Electrons at fillings 1/4, 4/11 and 3/5 of the n = 3 Landau level, with Yukawa repulsion

Spin-polarized electrons on the infinite plane are confined to the n = 3 Landau level, with ν particles per flux quantum. Lengths are in magnetic lengths ℓ, and energies in e²/ℓ. The pair potential is v(r) = exp(−0.6r)/r, with transform v̂(k) = 2π/√(k² + 0.36). The level's form factor is F = 1 − (3/2)x + (3/8)x² − (1/48)x³, with x = k². We bound ε, the least interaction energy per particle less the uniform mean field, in this projected model.

Bounds are rounded outwards: lower ones and their terms down, and upper ones (the trial states' energies) up. Gaps and percentages come from the printed numbers.

The guiding centres Rⱼ have a structure factor s = ⟨|Σⱼ exp(ik·Rⱼ)|²⟩/N ≥ 0, averaged over angles and without the mean density's peak. Write x = k² and [f] = ∫s f exp(−x/2) dx. A particle has on average aₘ = 2ν − 2(−1)ᵐ + [Lₘ] ≥ 0 partners of relative angular momentum m, with Laguerre's Lₘ(x). The statistics make aₘ = 0 for even m. Pairs of holes can't be negative in number either, so aₘ ≥ 8 − 4/ν for odd m. With U = (1 − (3/2)x + (3/8)x² − (1/48)x³)² v̂/(4π), ε = ε₀ + [U]/2, where ε₀ = −½∫U exp(−x/2) dx = −0.21701, rounded down. Since s ≥ 0, any W ≤ U has [W] ≤ [U]. A certificate is a W whose moment the constraints bound from below. Interval arithmetic proves each inequality for all x > 0.

Those are the pair constraints. For three-fermion operators O, ⟨O†O + OO†⟩ ≥ 0 gives matrix conditions on the same unknowns. T2 is for a pair with odd m and a hole with angular momentum j about it, up to some m + j. Its diagonal is aₘ/4 + [ψ] ≥ 1, where ψ = 2(i!/(i + l)!) xˡ Lᵢ⁽ˡ⁾(x)² exp(−x/2), i = min(m, j) and l = |m − j|. T1 is for three particles, up to some total angular momentum, and starts with 3a₁ + a₃ ≥ 16 − 16/(3ν).

ν = 1/4.
W = 0.06L₀ + 0.0298L₂ + 0.0054L₃ + 0.0292L₄ + 0.0132L₅ + 0.0451L₆ + 0.0084L₇ = 0.1911 − 0.588x + 1.2061x²/2 − 1.4502x³/6 + 1.0657x⁴/24 − 0.4602x⁵/120 + 0.1039x⁶/720 − 0.0084x⁷/5040 ≤ U

x | 0.5 | 0.8 | 2 | 4.4 | 7 | 10.2 | 15
U | 0.0627 | 0.0004 | 0.1447 | 0.0030 | 0.5511 | 1.045 | 7.057
W | 0.0203 | −0.0001 | 0.0905 | 0.0025 | 0.4858 | 1.038 | 6.043

So [W] = 0.2742 − 0.3822ν + 0.0054a₃ + 0.0132a₅ + 0.0084a₇, and ε ≥ −0.21701 + 0.08932 = −0.12769.

ν = 4/11. Use T2 for m = 5 and j = 4, with ψ = (2/5)x(5 − 10x + 5x² − (5/6)x³ + (1/24)x⁴)² exp(−x/2). The optimum with pair constraints alone violates it, with a₅/4 + [ψ] = 0.755.
W = 0.0445L₀ + 0.0275L₂ + 0.0213L₄ + 0.006925L₅ + 0.04L₆ + 0.005L₇ + 0.0065ψ = 0.145225 − 0.449825x + 0.92955x²/2 − 1.12945x³/6 + 0.830925x⁴/24 − 0.351925x⁵/120 + 0.075x⁶/720 − 0.005x⁷/5040 + 0.0065ψ ≤ U

x | 0.5 | 0.9 | 2 | 4.7 | 7 | 10.3 | 15
U | 0.0627 | 0.0017 | 0.1447 | 0.0011 | 0.5511 | 1.010 | 7.057
W | 0.0164 | 0.0011 | 0.0673 | 0.0010 | 0.4972 | 1.007 | 7.037

So [W] = 0.24925 − 0.29045ν + 0.0053a₅ + 0.005a₇ + 0.0065(a₅/4 + [ψ] − 1), and ε ≥ −0.21701 + 0.07181 = −0.14520.

ν = 3/5. Use T2 for m = 5 and j = 4, with ψ = (2/5)x(5 − 10x + 5x² − (5/6)x³ + (1/24)x⁴)² exp(−x/2). The optimum with pair constraints alone violates it, with a₅/4 + [ψ] = 0.732.
W = 0.0443L₀ + 0.0273L₂ + 0.0212L₄ + 0.007L₅ + 0.04L₆ + 0.0049L₇ + 0.0068ψ = 0.1447 − 0.4487x + 0.9274x²/2 − 1.1263x³/6 + 0.8277x⁴/24 − 0.3499x⁵/120 + 0.0743x⁶/720 − 0.0049x⁷/5040 + 0.0068ψ ≤ U

x | 0.5 | 0.9 | 2 | 4.7 | 7 | 10.2 | 15
U | 0.0627 | 0.0017 | 0.1447 | 0.0011 | 0.5511 | 1.045 | 7.057
W | 0.0163 | 0.0010 | 0.0673 | 0.0005 | 0.4957 | 1.040 | 6.988

So [W] = 0.08856 + 0.0053(a₅ − 4/3) + 0.0049(a₇ − 4/3) + 0.0068(a₅/4 + [ψ] − 1), and ε ≥ −0.21701 + 0.04428 = −0.17273.

Upper bounds come from Hartree–Fock states. Uniform occupation gives νε₀, and each density wave adds its direct energy less its exchange. Laughlin's 1/p state has aₘ = 0 for m < p, so its energy is at most the largest that the constraints then allow. One crystal that converged poorly is left out.

State | ν = 1/4 | ν = 4/11 | ν = 3/5
uniform occupation | −0.0542 | −0.0789 | −0.1302
stripes | −0.0982 (period 6.9) | −0.1215 (period 7.1) | −0.1576 (period 7.1)
triangular Wigner crystal | −0.0780 | −0.0984 | −0.1442 (of holes)
triangular crystal of 2-particle bubbles | −0.1048 | −0.1086 | −0.1463 (of holes)
triangular crystal of 3-particle bubbles | −0.1021 | −0.1232 | −0.1564 (of holes)
triangular crystal of 4-particle bubbles | −0.0824 | −0.1223 | −0.1580 (of holes)
Laughlin fluid | 0.0114 (1/3 with quasiholes) | – | –
triangular crystal of 5-particle bubbles | – | −0.1125 | −0.1540 (of holes)
domains of Laughlin's 1/3 and 2/3 | – | −0.0503 | −0.1040

Optimized lower bounds follow, first from the pair constraints up to a given m, and last with one group of them left out.

Constraints | ν = 1/4 | ν = 4/11 | ν = 3/5 | Time
s ≥ 0 alone | −0.2171 | −0.2171 | −0.2171 | –
m ≤ 1 | −0.2171 | −0.2171 | −0.2171 | 0.03 s
m ≤ 3 | −0.2171 | −0.2171 | −0.2171 | 0.03 s
m ≤ 5 | −0.2171 | −0.2171 | −0.2171 | 0.03 s
m ≤ 7 | −0.1275 | −0.1460 | −0.1733 | 0.05 s
m ≤ 11 | −0.1214 | −0.1447 | −0.1728 | 0.1 s
m ≤ 15 | −0.1212 | −0.1447 | −0.1728 | 0.09 s
m ≤ 19 | −0.1212 | −0.1447 | −0.1728 | 0.1 s
pairs and T1 to 15 | −0.1212 | −0.1438 | −0.1694 | 0.2 s
pairs and T2 to 4 | −0.1212 | −0.1444 | −0.1728 | 0.2 s
pairs and T2 to 10 | −0.1194 | −0.1380 | −0.1676 | 0.5 s
pairs and T1 to 15 and T2 to 16 | −0.1187 | −0.1366 | −0.1665 | 1.7 s
m ≤ 19 without the statistics' zeros | −0.1213 | −0.1448 | −0.1728 | –
m ≤ 19 without aₘ ≥ 0 | −0.1392 | −0.1510 | −0.1728 | –
m ≤ 19 without hole pairs | – | – | −0.1755 | –

With gaps relative to the best trial state's gain over uniform occupation:
At ν = 1/4, −0.1187 ≤ ε ≤ −0.1048 (27%); T1 and T2 close 15% of the gap that pairs leave.
At ν = 4/11, −0.1366 ≤ ε ≤ −0.1232 (30%); T1 and T2 close 38% of the gap that pairs leave.
At ν = 3/5, −0.1665 ≤ ε ≤ −0.1580 (31%); T1 and T2 close 43% of the gap that pairs leave.

The first amplitudes at the relaxations' optima are uncertified, and 0 means under 0.0005.

m | 1 | 3 | 5 | 7
pseudopotential Vₘ | 0.0774 | 0.0662 | 0.0635 | 0.0444
ν = 1/4: aₘ with pair constraints | 1.12 | 0 | 0 | 0
with T1 and T2 | 1.22 | 0 | 0 | 0
in the best trial state | 1.00 | 0.05 | 0.28 | 0.75
ν = 4/11: aₘ with pair constraints | 2.03 | 0.32 | 0 | 0
with T1 and T2 | 1.61 | 0.86 | 0.31 | 0.06
in the best trial state | 1.52 | 0.70 | 0.70 | 1.21
ν = 3/5: aₘ with pair constraints | 2.69 | 1.89 | 1.33 | 1.33
with T1 and T2 | 2.50 | 2.03 | 1.68 | 1.53
in the best trial state | 2.55 | 2.03 | 1.93 | 2.02